CO₂²¹⁺ as a scalene triangle: a lower bound from the local energy, built term by term

An electron moves around these fixed nuclei, with positions (x, y, z) in bohr:
  1: charge 6 at (−0.18, 0.05, 0)
  2: charge 8 at (−0.02, −0.08, 0)
  3: charge 8 at (0.09, 0.06, 0)
E is the ground-state energy. In atomic units, without the constant repulsion between the nuclei, H = −∇²/2 + V, where V is the sum over the nuclei of −(charge)/(distance from the nucleus). Write Δ for ∇².
A variational calculation with many Gaussians gives E ≈ −109.77 (computed). The task is to prove a lower bound without a basis set.

Terms that are alike share a coefficient, and are written as sums:
  Σ is over all the nuclei
  Σ_A is over nucleus 1
  Σ_B is over nucleus 2
  Σ_C is over nucleus 3
  Σ_L is over the pair (2, 3), 0.18 apart
  Σ_M is over the pair (1, 3), 0.27 apart
  Σ_T is over the triple (1, 2, 3)
Inside a sum, a, b and d are the electron's distances from the first, second and third nucleus. So |∇a| = 1 and Δa = 2/a, and c = ∇a·∇b is the cosine of the angle between the directions to the two nuclei. Also r² = x² + y² + z².

The local energy of φ = exp(−S) is
  W = Hφ/φ = V + ΔS/2 − |∇S|²/2.
For any state ψ, integration by parts gives ⟨ψ|H − W|ψ⟩ = ∫|∇ψ − ψ∇φ/φ|²/2 ≥ 0, so E ≥ inf W (Barta's inequality). Here S must be finite inside the region. It may have cusps, but no kink across a surface, which would add a delta function to W. W is concave in the coefficients of S, so optimizing them is a convex problem with one constraint for each configuration, and only a few constraints are active. Adding a multiple of f to S changes W at the rate Δf/2 − ∇S·∇f. It can raise the best bound by at most its coefficient times the sum of these rates, weighted by the active constraints' Lagrange multipliers. Limits are for ε → 0⁺. Where W diverges, the constraint is that its leading coefficient is not negative, and the rates are those of that coefficient. The rates use the printed coefficients. Multipliers and optimized values are only computed. The multipliers add up to 1, apart from those where W diverges, and negligible ones are left out. “Proved” means that W ≥ the bound was verified for all configurations by interval arithmetic on boxes, with 1/r as a coordinate far away, and with each pole bounded through its coefficient. Proved bounds are rounded down, and the gaps and their percentages come from the bounds and E as printed.

Start with S = α Σ_A(a) + β Σ_B(a) + γ Σ_C(a), a product of orbitals on all the nuclei. W's poles at the nuclei must not be negative, so α ≥ 6, β ≥ 8 and γ ≥ 8. But far away all the ∇a are parallel, so |∇S|² tends to at least 484, and the best bound is only −242. S needs each cusp only near its own nucleus.

Each new term comes from a scan of simple ones, with additive constants sized from the variational calculation. Every candidate in turn is added, with all the coefficients roughly optimized, and one is picked by how close its bound comes to the computed E, with a penalty for a long formula. The other candidates shown are sampled afterwards, favouring those that gain, but leaving out any that beat it or nearly tie. Pairs of the candidates shown are tried too, though some may be skipped. A pair is kept only if it looks clearly better than those tried that include the term picked and have no tiny coefficient. The search also tries dropping a term that it added earlier, or changing any additive constant in it. These tries are reported only when they are adopted.

Round 1. About 330 candidates are tried for a term δf, including these:
  f = Σ_L(1/(a² + b²)), Δf = Σ_L(−12/(a² + b²)² + 8a²/(a² + b²)³ + 8b²/(a² + b²)³ + 16abc/(a² + b²)³).
  f = Σ_M(1/(a + b)), Δf = Σ_M(−2/(a(a + b)²) − 2/(b(a + b)²) + 4(1 + c)/(a + b)³).
  f = ln(Σ(1/(0.5 + a)²)), for which, with m for the sum, ∇m = Σ((−2/(0.5 + a)³)∇a), Δm = Σ(6/(0.5 + a)⁴ − 4/(a(0.5 + a)³)) and Δf = Δm/m − |∇m|²/m².
  f = Σ_L(ln(0.02 + ab)), Δf = Σ_L(2a/(b(0.02 + ab)) + 2b/(a(0.02 + ab)) + 2c/(0.02 + ab) − a²/(0.02 + ab)² − b²/(0.02 + ab)² − 2abc/(0.02 + ab)²).
  f = ln(0.5 Σ_A(exp(−8a)) + Σ_B(exp(−8a)) + Σ_C(exp(−8a))).
  f = Σ_L(b/(0.1 + a)), Δf = Σ_L(2/(b(0.1 + a)) − 2b/(a(0.1 + a)²) − 2c/(0.1 + a)² + 2b/(0.1 + a)³).
With all the coefficients optimized again:
  f | best δ | bound
  Σ_L(1/(a² + b²)) | no gain (meaning under about 1% of what is left to gain)
  Σ_M(1/(a + b)) | −0.032 | −226.2
  ln(Σ(1/(0.5 + a)²)) | −5.4 | −126.0
  Σ_L(ln(0.02 + ab)) | 0.99 | −166.9
  ln(0.5 Σ_A(exp(−8a)) + Σ_B(exp(−8a)) + Σ_C(exp(−8a))) | −1.1 | −113.3
  Σ_L(b/(0.1 + a)) | −0.61 | −186.6
Keep ln(0.5 Σ_A(exp(−8a)) + Σ_B(exp(−8a)) + Σ_C(exp(−8a))), so that S = α Σ_A(a) + β Σ_B(a) + γ Σ_C(a) + δ ln(0.5 Σ_A(exp(−8a)) + Σ_B(exp(−8a)) + Σ_C(exp(−8a))).
With δ = −1.1, γ = 1.5, β = 1.8 and α = 0.96, E ≥ −113.5 is proved, which leaves a gap of 3.7 to the computed E.
At the optimum, the active constraints are:
  (1) (−0.044, −0.005, 0.096), 0.12 from nucleus 2: multiplier 0.67
  (2) (0, −0.137, 0), 0.060 from nucleus 2: multiplier 0.2
  (3) (0.13, 0.08, 0), 0.045 from nucleus 3: multiplier 0.13

Round 2. About 290 candidates are tried for a term ηf, including these:
  f = Σ_T(abd/(a + b + d)³).
  f = x/(0.05 + r²)², Δf = 24r²x/(0.05 + r²)⁴ − 20x/(0.05 + r²)³.
  f = √(0.05 + r²), Δf = 3/√(0.05 + r²) − r²/((0.05 + r²)√(0.05 + r²)).
  f = Σ_M(ln(0.005 + ab)), Δf = Σ_M(2a/(b(0.005 + ab)) + 2b/(a(0.005 + ab)) + 2c/(0.005 + ab) − a²/(0.005 + ab)² − b²/(0.005 + ab)² − 2abc/(0.005 + ab)²).
With all the coefficients optimized again:
  f | rates at (1), (2), (3) | weighted sum | best η | bound
  Σ_T(abd/(a + b + d)³) | −1.5, −0.33, 1.1 | −0.93 | −0.67 | −112.9
  x/(0.05 + r²)² | 1500, −510, −1500 | 710 | 0.00055 | −113.0
  √(0.05 + r²) | 1.9, −0.99, −2.2 | 0.79 | 2.5 | −112.0
  Σ_M(ln(0.005 + ab)) | −9.6, −59, 13 | −17 | −0.0052 | −113.3
Keep √(0.05 + r²), so that S = α Σ_A(a) + β Σ_B(a) + γ Σ_C(a) + δ ln(0.5 Σ_A(exp(−8a)) + Σ_B(exp(−8a)) + Σ_C(exp(−8a))) + η√(0.05 + r²).
With η = 2.5, δ = −1.24, γ = 0.37, β = 0.73 and α = 0.47, E ≥ −112.1 is proved, which leaves a gap of 2.3.
At the optimum, the active constraints are:
  (1) (−0.16, −0.1, 0), 0.14 from nucleus 2: multiplier 0.45
  (2) (0.074, −0.063, 0), 0.096 from nucleus 2: multiplier 0.34
  (3) (−0.07, 0.01, 0.1), 0.14 from nucleus 2: multiplier 0.18
  (4) (0.102, 0.064, 0), 0.013 from nucleus 3: multiplier 0.03

Round 3. About 290 candidates are tried for a term ζf, including these:
  f = ln(2 Σ_A(exp(−15a)) + Σ_B(exp(−15a)) + Σ_C(exp(−15a))).
  f = ln(Σ_A(exp(−15a)) + Σ_B(exp(−15a)) + 1.5 Σ_C(exp(−15a))).
  f = Σ_C(√(0.02 + a²)), Δf = Σ_C(3/√(0.02 + a²) − a²/((0.02 + a²)√(0.02 + a²))).
  f = ln(0.5 Σ_A(exp(−15a)) + Σ_B(exp(−15a)) + Σ_C(exp(−15a))).
  f = Σ_C(√(0.05 + a²)), Δf = Σ_C(3/√(0.05 + a²) − a²/((0.05 + a²)√(0.05 + a²))).
  f = Σ_A(√(0.02 + a²)), Δf = Σ_A(3/√(0.02 + a²) − a²/((0.02 + a²)√(0.02 + a²))).
With all the coefficients optimized again:
  f | rates at (1), (2), (3), (4) | weighted sum | best ζ | bound
  ln(2 Σ_A(exp(−15a)) + Σ_B(exp(−15a)) + Σ_C(exp(−15a))) | 51, 9.4, 38, −890 | 6.3 | no gain
  ln(Σ_A(exp(−15a)) + Σ_B(exp(−15a)) + 1.5 Σ_C(exp(−15a))) | 68, 9.3, 57, −940 | 16 | 0.052 | −111.43
  Σ_C(√(0.02 + a²)) | −6.4, 4.5, −0.50, 9.4 | −1.2 | −0.47 | −111.70
  ln(0.5 Σ_A(exp(−15a)) + Σ_B(exp(−15a)) + Σ_C(exp(−15a))) | 69, 5.0, 56, −920 | 15 | 0.10 | −111.19
  Σ_C(√(0.05 + a²)) | −5.4, 3.7, −0.028, 6.0 | −1.0 | −0.55 | −111.58
  Σ_A(√(0.02 + a²)) | 2.5, −3.8, 4.2, −6.7 | 0.39 | 0.58 | −111.75
Keep ln(0.5 Σ_A(exp(−15a)) + Σ_B(exp(−15a)) + Σ_C(exp(−15a))), so that S = α Σ_A(a) + β Σ_B(a) + γ Σ_C(a) + δ ln(0.5 Σ_A(exp(−8a)) + Σ_B(exp(−8a)) + Σ_C(exp(−8a))) + η√(0.05 + r²) + ζ ln(0.5 Σ_A(exp(−15a)) + Σ_B(exp(−15a)) + Σ_C(exp(−15a))).
With ζ = 0.1, η = 3, δ = −1.56, γ = −0.22, β = 0.2 and α = 0.18, E ≥ −111.25 is proved, which leaves a gap of 1.5.
At the optimum, the active constraints are:
  (1) (−0.08, −0.07, 0.14), 0.15 from nucleus 2: multiplier 0.63
  (2) (−0.036, −0.027, 0.054), 0.077 from nucleus 2: multiplier 0.25
  (3) (0.034, −0.079, 0), 0.054 from nucleus 2: multiplier 0.1
  (4) (0.096, 0.061, 0), 0.0061 from nucleus 3: multiplier 0.02

Round 4. About 290 candidates are tried for a term κf, including these:
  f = x²y²/(0.05 + r²)², Δf = 2x²/(0.05 + r²)² + 2y²/(0.05 + r²)² − 44x²y²/(0.05 + r²)³ + 24r²x²y²/(0.05 + r²)⁴.
  f = Σ_L((a − b)³), Δf = Σ_L(−6a²/b + 30a + 6b²/a − 30b − 12ac + 12bc).
  f = Σ_B(ln(0.05 + a²)), Δf = Σ_B(6/(0.05 + a²) − 4a²/(0.05 + a²)²).
  f = Σ_M(a/(0.5 + b)), Δf = Σ_M(2/(a(0.5 + b)) − 2a/(b(0.5 + b)²) − 2c/(0.5 + b)² + 2a/(0.5 + b)³).
One more from the sample is left out, because its weighted sum of rates is unreliable.
With all the coefficients optimized again:
  f | rates at (1), (2), (3), (4) | weighted sum | best κ | bound
  x²y²/(0.05 + r²)² | 0.27, 0.55, 0.41, −1.9 | 0.31 | no gain
  Σ_L((a − b)³) | −0.11, −0.41, −0.63, −14 | −0.51 | −0.67 | −110.91
  Σ_B(ln(0.05 + a²)) | −12, 32, 40, −18 | 4.1 | 0.036 | −111.11
  Σ_M(a/(0.5 + b)) | −0.32, 10, −9.1, −180 | −2.2 | −0.34 | −110.82
Keep Σ_M(a/(0.5 + b)), so that S = α Σ_A(a) + β Σ_B(a) + γ Σ_C(a) + δ ln(0.5 Σ_A(exp(−8a)) + Σ_B(exp(−8a)) + Σ_C(exp(−8a))) + η√(0.05 + r²) + ζ ln(0.5 Σ_A(exp(−15a)) + Σ_B(exp(−15a)) + Σ_C(exp(−15a))) + κ Σ_M(a/(0.5 + b)).
With κ = −0.34, ζ = 0.1, η = 2.6, δ = −1.48, γ = −0.07, β = 0.664 and α = 0.8, E ≥ −110.86 is proved, which leaves a gap of 1.1.
At the optimum, the active constraints are:
  (1) (−0.06, −0.13, 0.16), 0.17 from nucleus 2: multiplier 0.36
  (2) (−0.044, 0.003, 0), 0.086 from nucleus 2: multiplier 0.27
  (3) (0.028, −0.128, 0), 0.068 from nucleus 2: multiplier 0.18
  (4) (−0.044, −0.028, 0.065), 0.087 from nucleus 2: multiplier 0.08
  (5) (0.1, 0.08, 0), 0.022 from nucleus 3: multiplier 0.06
  (6) (−0.17, 0.12, 0.1), 0.12 from nucleus 1: multiplier 0.05

Round 5. About 280 candidates are tried for a term νf, including these:
  f = ln(Σ_A(exp(−15a)) + Σ_B(exp(−15a)) + 5 Σ_C(exp(−15a))).
  f = Σ_L((a − b)⁴), Δf = Σ_L(8(a − b)³/a − 8(a − b)³/b + 24(1 − c)(a − b)²).
  f = y²/(1/200 + r²), Δf = 2/(1/200 + r²) − 14y²/(1/200 + r²)² + 8r²y²/(1/200 + r²)³.
  f = √(1/200 + r²), Δf = 3/√(1/200 + r²) − r²/((1/200 + r²)√(1/200 + r²)).
  f = y²/(0.05 + r²), Δf = 2/(0.05 + r²) − 14y²/(0.05 + r²)² + 8r²y²/(0.05 + r²)³.
With all the coefficients optimized again:
  f | rates at (1), (2), (3), (4), (5), (6) | weighted sum | best ν | bound
  ln(Σ_A(exp(−15a)) + Σ_B(exp(−15a)) + 5 Σ_C(exp(−15a))) | 120, −14, 17, 18, −480, 75 | 19 | 0.025 | −110.54
  Σ_L((a − b)⁴) | 0.020, 0.045, 0.055, 0.064, −0.89, 0.00063 | −0.019 | −4.1 | −110.77
  y²/(1/200 + r²) | 0.13, 140, −100, 69, −42, −4.9 | 23 | 0.0014 | −110.80
  √(1/200 + r²) | −6.88, 14.4, −2.16, 5.68, −2.69, −6.14 | 1.0 | 0.082 | −110.79
  y²/(0.05 + r²) | −6.0, 19, −34, 17, −14, −6.7 | −3.0 | no gain
Keep ln(Σ_A(exp(−15a)) + Σ_B(exp(−15a)) + 5 Σ_C(exp(−15a))), so that S = α Σ_A(a) + β Σ_B(a) + γ Σ_C(a) + δ ln(0.5 Σ_A(exp(−8a)) + Σ_B(exp(−8a)) + Σ_C(exp(−8a))) + η√(0.05 + r²) + ζ ln(0.5 Σ_A(exp(−15a)) + Σ_B(exp(−15a)) + Σ_C(exp(−15a))) + κ Σ_M(a/(0.5 + b)) + ν ln(Σ_A(exp(−15a)) + Σ_B(exp(−15a)) + 5 Σ_C(exp(−15a))).
With ν = 0.025, κ = −0.2, ζ = 0.09, η = 2.7, δ = −1.54, γ = −0.06, β = 0.39 and α = 0.58, E ≥ −110.57 is proved, which leaves a gap of 0.80.
At the optimum, the active constraints are:
  (1) (−0.213, 0.024, 0.124), 0.13 from nucleus 1: multiplier 0.39
  (2) (−0.02, 0.03, 0), 0.11 from nuclei 2 and 3: multiplier 0.32
  (3) (0.03, −0.12, 0), 0.064 from nucleus 2: multiplier 0.25
  (4) (0.113, 0.065, 0), 0.024 from nucleus 3: multiplier 0.04

Round 6. About 270 candidates are tried for a term τf, including these:
  f = ln(Σ_A(exp(−15a)) + Σ_B(exp(−15a)) + 0.2 Σ_C(exp(−15a))).
  f = Σ_C(ln(0.5 + a)), Δf = Σ_C(2/(a(0.5 + a)) − 1/(0.5 + a)²).
  f = Σ_M(a/(a + b)), Δf = Σ_M(2/(a(a + b)) − 2(2 + c)/(a + b)² − 2a/(b(a + b)²) + 4a(1 + c)/(a + b)³).
  f = Σ_M(b/(0.1 + a)), Δf = Σ_M(2/(b(0.1 + a)) − 2b/(a(0.1 + a)²) − 2c/(0.1 + a)² + 2b/(0.1 + a)³).
  f = Σ_L(b/(0.5 + a)), Δf = Σ_L(2/(b(0.5 + a)) − 2b/(a(0.5 + a)²) − 2c/(0.5 + a)² + 2b/(0.5 + a)³).
  f = Σ_M(ab/(a + b)), Δf = Σ_M(2a/(b(a + b)) + 2b/(a(a + b)) + 2c/(a + b) − 2a(2 + c)/(a + b)² − 2b(2 + c)/(a + b)² + 4ab(1 + c)/(a + b)³).
  f = Σ_A(1/(0.005 + a²)), Δf = Σ_A(8a²/(0.005 + a²)³ − 6/(0.005 + a²)²).
With all the coefficients optimized again:
  f | rates at (1), (2), (3), (4) | weighted sum | best τ | bound
  ln(Σ_A(exp(−15a)) + Σ_B(exp(−15a)) + 0.2 Σ_C(exp(−15a))) | 57, −21, −62, −270 | −11 | −0.0029 | −110.52
  Σ_C(ln(0.5 + a)) | −10, 11, −3.4, 56 | 1.0 | 0.23 | −110.45
  Σ_M(a/(a + b)) | −2.2, −1.5, −3.0, −74 | −5.0 | −0.036 | −110.43
  Σ_M(b/(0.1 + a)) | −3.4, 33, 6.4, 72 | 14 | 0.016 | −110.35
  Σ_L(b/(0.5 + a)) | −6.9, 12, −5.9, 42 | 1.4 | 0.14 | −110.47
  Σ_M(ab/(a + b)) | −2.6, 0.61, −2.5, 24 | −0.48 | −0.11 | −110.50
  Σ_A(1/(0.005 + a²)) | 5500, −660, 1100, 920 | 2200 | 0.000090 | −110.43
Keep Σ_M(b/(0.1 + a)), so that S = α Σ_A(a) + β Σ_B(a) + γ Σ_C(a) + δ ln(0.5 Σ_A(exp(−8a)) + Σ_B(exp(−8a)) + Σ_C(exp(−8a))) + η√(0.05 + r²) + ζ ln(0.5 Σ_A(exp(−15a)) + Σ_B(exp(−15a)) + Σ_C(exp(−15a))) + κ Σ_M(a/(0.5 + b)) + ν ln(Σ_A(exp(−15a)) + Σ_B(exp(−15a)) + 5 Σ_C(exp(−15a))) + τ Σ_M(b/(0.1 + a)).
With τ = 0.016, ν = 0.026, κ = −0.22, ζ = 0.09, η = 2.8, δ = −1.547, γ = −0.156, β = 0.343 and α = 0.6, E ≥ −110.38 is proved, which leaves a gap of 0.61.

In all, S = 0.6 Σ_A(a) + 0.343 Σ_B(a) − 0.156 Σ_C(a) − 1.547 ln(0.5 Σ_A(exp(−8a)) + Σ_B(exp(−8a)) + Σ_C(exp(−8a))) + 2.8√(0.05 + r²) + 0.09 ln(0.5 Σ_A(exp(−15a)) + Σ_B(exp(−15a)) + Σ_C(exp(−15a))) − 0.22 Σ_M(a/(0.5 + b)) + 0.026 ln(Σ_A(exp(−15a)) + Σ_B(exp(−15a)) + 5 Σ_C(exp(−15a))) + 0.016 Σ_M(b/(0.1 + a))
gives E ≥ −110.38. The gap is 0.56% of the binding energy, −E.